A hexagon in the magnetic field B = 2

The vertices are (0, 0), (4, 0), (5, 2), (3, 3), (2, 3) and (0, 2). Bound the lowest eigenvalue λ₁ of the continuum (−i∇ − A)², with curl A = B and hard walls.

Bounds, including that on |A|, are rounded outwards (lower ones down, upper ones up). Percentages come from the printed bounds.

The flux is 2×12/2π = 3.82 quanta. Take A = B(−0.7y + 1, 0.3x − 0.6).

corner | A/B | squared
(0, 0) | (1, −0.6) | 1.36
(4, 0) | (1, 0.6) | 1.36
(5, 2) | (−0.4, 0.9) | 0.97
(3, 3) | (−1.1, 0.3) | 1.3
(2, 3) | (−1.1, 0) | 1.21
(0, 2) | (−0.4, −0.6) | 0.52

So |A| ≤ 1.17B, and by the triangle inequality no √λₙ moves faster than 1.17 per unit of B. If the bound so carried for level n exceeds Ritz value n − 1, Lehmann–Goerisch restores tight lower bounds below n. Each step thus spends at least one level. At B = 0, where Lehmann–Goerisch starts the chain from Liu's bound on a higher level, 1.7506 ≤ λ₁ ≤ 1.7508. Each row carries one bound to the next field, checks it against the Ritz value below it, and encloses λ₁ there.

at the old B | new B | carried bound | Ritz | λ₁
λ₂₇ ≥ 34.06 | 0.06 | (√34.06 − 0.0702)² ≥ 33.24 | λ₂₆ ≤ 32.13 | 1.751 to 1.752
λ₂₅ ≥ 31.59 | 0.08 | (√31.59 − 0.0234)² ≥ 31.32 | λ₂₄ ≤ 30.64 | 1.751 to 1.752
λ₂₄ ≥ 30.18 | 0.1 | (√30.18 − 0.0234)² ≥ 29.92 | λ₂₃ ≤ 29.51 | 1.752 to 1.753
λ₂₂ ≥ 28.14 | 0.12 | (√28.14 − 0.0234)² ≥ 27.89 | λ₂₁ ≤ 27.43 | 1.753 to 1.754
λ₂₀ ≥ 26.40 | 0.22 | (√26.40 − 0.117)² ≥ 25.21 | λ₁₉ ≤ 24.72 | 1.759 to 1.760
λ₁₉ ≥ 24.55 | 0.28 | (√24.55 − 0.0702)² ≥ 23.85 | λ₁₈ ≤ 23.43 | 1.764 to 1.765
λ₁₈ ≥ 23.25 | 0.36 | (√23.25 − 0.0936)² ≥ 22.35 | λ₁₇ ≤ 22.06 | 1.773 to 1.775
λ₁₇ ≥ 21.86 | 0.38 | (√21.86 − 0.0234)² ≥ 21.64 | λ₁₆ ≤ 21.33 | 1.776 to 1.777
λ₁₆ ≥ 21.12 | 0.44 | (√21.12 − 0.0702)² ≥ 20.47 | λ₁₅ ≤ 20.17 | 1.785 to 1.786
λ₁₅ ≥ 20.08 | 0.52 | (√20.08 − 0.0936)² ≥ 19.24 | λ₁₄ ≤ 18.96 | 1.799 to 1.800
λ₁₄ ≥ 18.88 | 0.58 | (√18.88 − 0.0702)² ≥ 18.27 | λ₁₃ ≤ 17.98 | 1.810 to 1.812
λ₁₃ ≥ 17.90 | 0.78 | (√17.90 − 0.234)² ≥ 15.97 | λ₁₂ ≤ 15.87 | 1.859 to 1.860
λ₁₂ ≥ 15.75 | 0.82 | (√15.75 − 0.0468)² ≥ 15.38 | λ₁₁ ≤ 15.16 | 1.870 to 1.871
λ₁₁ ≥ 15.09 | 0.86 | (√15.09 − 0.0468)² ≥ 14.72 | λ₁₀ ≤ 14.54 | 1.882 to 1.883
λ₁₀ ≥ 14.49 | 1.08 | (√14.49 − 0.2574)² ≥ 12.59 | λ₉ ≤ 12.51 | 1.957 to 1.958
λ₉ ≥ 12.46 | 1.2 | (√12.46 − 0.1404)² ≥ 11.48 | λ₈ ≤ 11.45 | 2.004 to 2.005
λ₈ ≥ 11.33 | 1.32 | (√11.33 − 0.1404)² ≥ 10.40 | λ₇ ≤ 10.30 | 2.056 to 2.057
λ₇ ≥ 10.25 | 1.46 | (√10.25 − 0.1638)² ≥ 9.227 | λ₆ ≤ 9.050 | 2.122 to 2.123
λ₆ ≥ 9.043 | 1.72 | (√9.043 − 0.3042)² ≥ 7.305 | λ₅ ≤ 7.205 | 2.260 to 2.261
λ₅ ≥ 7.195 | 1.76 | (√7.195 − 0.0468)² ≥ 6.946 | λ₄ ≤ 6.826 | 2.282 to 2.283
λ₄ ≥ 6.814 | 2 | (√6.814 − 0.2808)² ≥ 5.426 | λ₃ ≤ 4.674 | 2.42874 to 2.42879

After 21 steps with 531 quintic functions (4.2 s), 2.42874 ≤ λ₁ ≤ 2.42879, a width of 0.0074% of the magnetic shift, which is about 2.42879 − 1.7506 = 0.67819. Also 3.300 ≤ λ₂ ≤ 3.302 and 4.672 ≤ λ₃ ≤ 4.674. The Landau bound λ₁ ≥ B reaches 82% of λ₁, and the diamagnetic bound, which is the field-free 1.7506, reaches 72%. Uncertified, the field-free state has the position covariance C ≈ [0.592, 0.027; 0.027, 0.266], so its shift B² det C/tr C ≈ 0.731 in the best linear gauge is 1.08 times the true one.